22 + 10 + 3 unequal charges on the sphere S² with the Riesz repulsion 1/r²

35 classical particles lie on the unit sphere in ℝ³: 22 of kind A with charge q = 1, 10 of kind B with charge q = 2 and 3 of kind C with charge q = 6. A pair at chord distance r has the energy qq′ times 1/r². Enclose the lowest total energy E₀.

Bounds are rounded outwards (lower ones down, upper ones up). Unless stated otherwise, gaps come from the printed bounds, and shares of the gap are rounded so that they add up.

With t = x·y = 1 − r²/2, two unit charges have f(t) = 1/(2 − 2t). The zonal polynomials of S² are P₁ = t, P₂ = (3t² − 1)/2, P₃ = (5t³ − 3t)/2, P₄ = (35t⁴ − 30t² + 3)/8, … By the addition theorem, Σ_ij z_i z_j P_k(t_ij) ≥ 0 for any weights z.

First take z = q. Then any h = Σ c_k P_k ≤ f with c₁, c₂, … ≥ 0 gives E₀ ≥ [3600c₀ − 170h(1)]/2, as Σq = 60 and Σq² = 170. That is the Delsarte–Yudin problem for M = 360/17 ≈ 21.176 equal particles. If their low multipoles vanished, a particle's partners would have Σ t^j = M⟨t^j⟩ − 1, with the uniform average ⟨t^j⟩, that is −1, 6.0588, −1, 3.2353, −1, 2.0252, … The best h of degree m touches f at the nodes t of their Gauss or Radau rule, with weights w, and proves 85 Σ w f. The table skips some m, and uses the unrounded t and w.
m | t (w) | f(t) | lower bound
1 | −0.050 (20.18) | 0.4764 | 817
2 | −1 (5), 0.264 (15.17) | 0.2500, 0.6792 | 982
3 | −0.604 (9.93), 0.488 (10.25) | 0.3117, 0.9758 | 1113
4 | −1 (2.17), −0.342 (10.08), 0.584 (7.92) | 0.2500, 0.3725, 1.203 | 1174
5 | −0.798 (5.29), −0.096 (8.64), 0.647 (6.25) | 0.2781, 0.4564, 1.415 | 1212
7 | −0.932 (2.03), −0.569 (5.57), 0.055 (7.13), 0.674 (5.45) | 0.2588, 0.3186, 0.5288, 1.533 | 1225.6

A single h touches f at the same t for all pairs, whatever their charges. Instead give pairs of the kinds a and b their own h_ab = c_ab + Σ G_k[a, b] P_k ≤ f. If the matrices G_k are positive semidefinite, each multipole term T_k = ½ Σ_ij q_i q_j G_k[a_i, a_j] P_k(t_ij) is nonnegative, and E is a constant plus Σ_pairs qq′(f − h_ab) + Σ T_k. A certificate of degree 3, checked in interval arithmetic, is
h_AA = 0.7496 + 1.061 P₁ + 0.765 P₂ + 0.466 P₃
h_AB = 0.749 + 1.017 P₁ + 0.713 P₂ + 0.402 P₃
h_AC = 0.7308 + 0.883 P₁ + 0.553 P₂ + 0.248 P₃
h_BB = 0.7455 + 0.977 P₁ + 0.666 P₂ + 0.348 P₃
h_BC = 0.7227 + 0.847 P₁ + 0.516 P₂ + 0.214 P₃
h_CC = 0.6894 + 0.736 P₁ + 0.4 P₂ + 0.132 P₃
The G_k pass an exact positivity test, with determinants 2.2×10⁻⁶, 1.4×10⁻⁸, 8.0×10⁻⁹. The constant is qq′c_ab for each pair, less ½q² Σ_k G_k[a, a] for each particle:
E₀ ≥ 231 × 0.7496 + 440 × 0.749 + 396 × 0.7308 + 180 × 0.7455 + 360 × 0.7227 + 108 × 0.6894 − 11 × 2.292 − 20 × 1.991 − 54 × 1.268 = 1127.4276.

Semidefinite programs give the best certificates. The middle columns are the dual optimum's nearest shell with at least 0.05 partners, as t (partners), and are uncertified.
degree | A around A | A around B | A around C | B around B | B around C | C around C | lower bound | seconds
1 | 0.011 (21) | −0.006 (22) | −0.074 (22) | −0.023 (9) | −0.092 (10) | −0.166 (2) | 819 | 0.1
2 | 0.345 (15.87) | 0.322 (15.44) | 0.229 (17.95) | 0.298 (6.82) | 0.202 (8.29) | 0.093 (0.92) | 988 | 0.1
3 | 0.584 (11.53) | 0.556 (10.08) | 0.442 (11.3) | 0.526 (5.1) | 0.407 (5.3) | 0.264 (1.03) | 1127.8 | 0.2
6 | 0.807 (5.99) | 0.77 (3.8) | 0.607 (7.26) | 0.729 (3.08) | 0.549 (3.75) | 0.277 (0.43) | 1282.8 | 0.4
10 | 0.86 (2.21) | 0.811 (3.92) | 0.694 (8.33) | 0.753 (2.63) | 0.236 (6.35) | 0.041 (0.76) | 1317.64 | 0.8
16 | 0.857 (2.14) | 0.814 (3.98) | 0.696 (8.19) | 0.763 (2.27) | 0.252 (6.52) | −0.031 (0.8) | 1318.54 | 1.5
24 | 0.857 (2.14) | 0.815 (3.96) | 0.696 (8.19) | 0.763 (2.27) | 0.253 (6.52) | −0.036 (0.78) | 1318.60 | 2.7

The best of 800 numerical descents (point group C1) has its nearest pairs in these ranges (up to four in a row).
pairs | t (partners) | energy of all such pairs
A around A | 0.89 to 0.83 (2.82), 0.75 (0.18), 0.64 to 0.26 (4.09), 0.19 to −0.85 (13) | 220.70
A around B | 0.84 to 0.78 (3.2), 0.57 to 0.34 (4.2), 0.28 to 0.19 (1.5), 0.11 to −1 (13.1) | 368.26
A around C | 0.71 to 0.68 (6), 0.38 to 0.24 (5), 0.11 to 0.003 (1.33), −0.12 to −0.39 (4.33) | 312.88
B around B | 0.77 to 0.75 (2.2), 0.43 to 0.33 (1.2), 0.22 to 0.14 (0.8), 0.01 (0.4) | 155.54
B around C | 0.63 to 0.61 (2), 0.27 to 0.18 (2.33), 0.08 (0.33), −0.04 to −0.05 (0.67) | 222.63
C around C | 0.03 (0.67), −0.46 (0.67), −0.79 (0.67) | 40.83
So 1318.60 ≤ E₀ ≤ 1320.84. Relative to the upper bound, the gap is 7.2% with a single h of degree 7, and with matrices 38% at degree 1, 25% at 2, 15% at 3, 2.9% at 6, 0.24% at 10, 0.17% at 16 and 0.17% at 24.

From unrounded values, the last gap comes from f − h on AA pairs (14%), f − h on BC pairs (12%), f − h on AB pairs (12%), T₃ (12%) and other terms, each no larger (50% in all). In the degree-24 certificate, the top eigenvectors of G₁, G₂, …, times the charges, weight a C 4.23, 3.45, 2.64, 1.82, 1.02, 0.27, −0.41, −0.98 times as much as an A, against the charge ratio 6.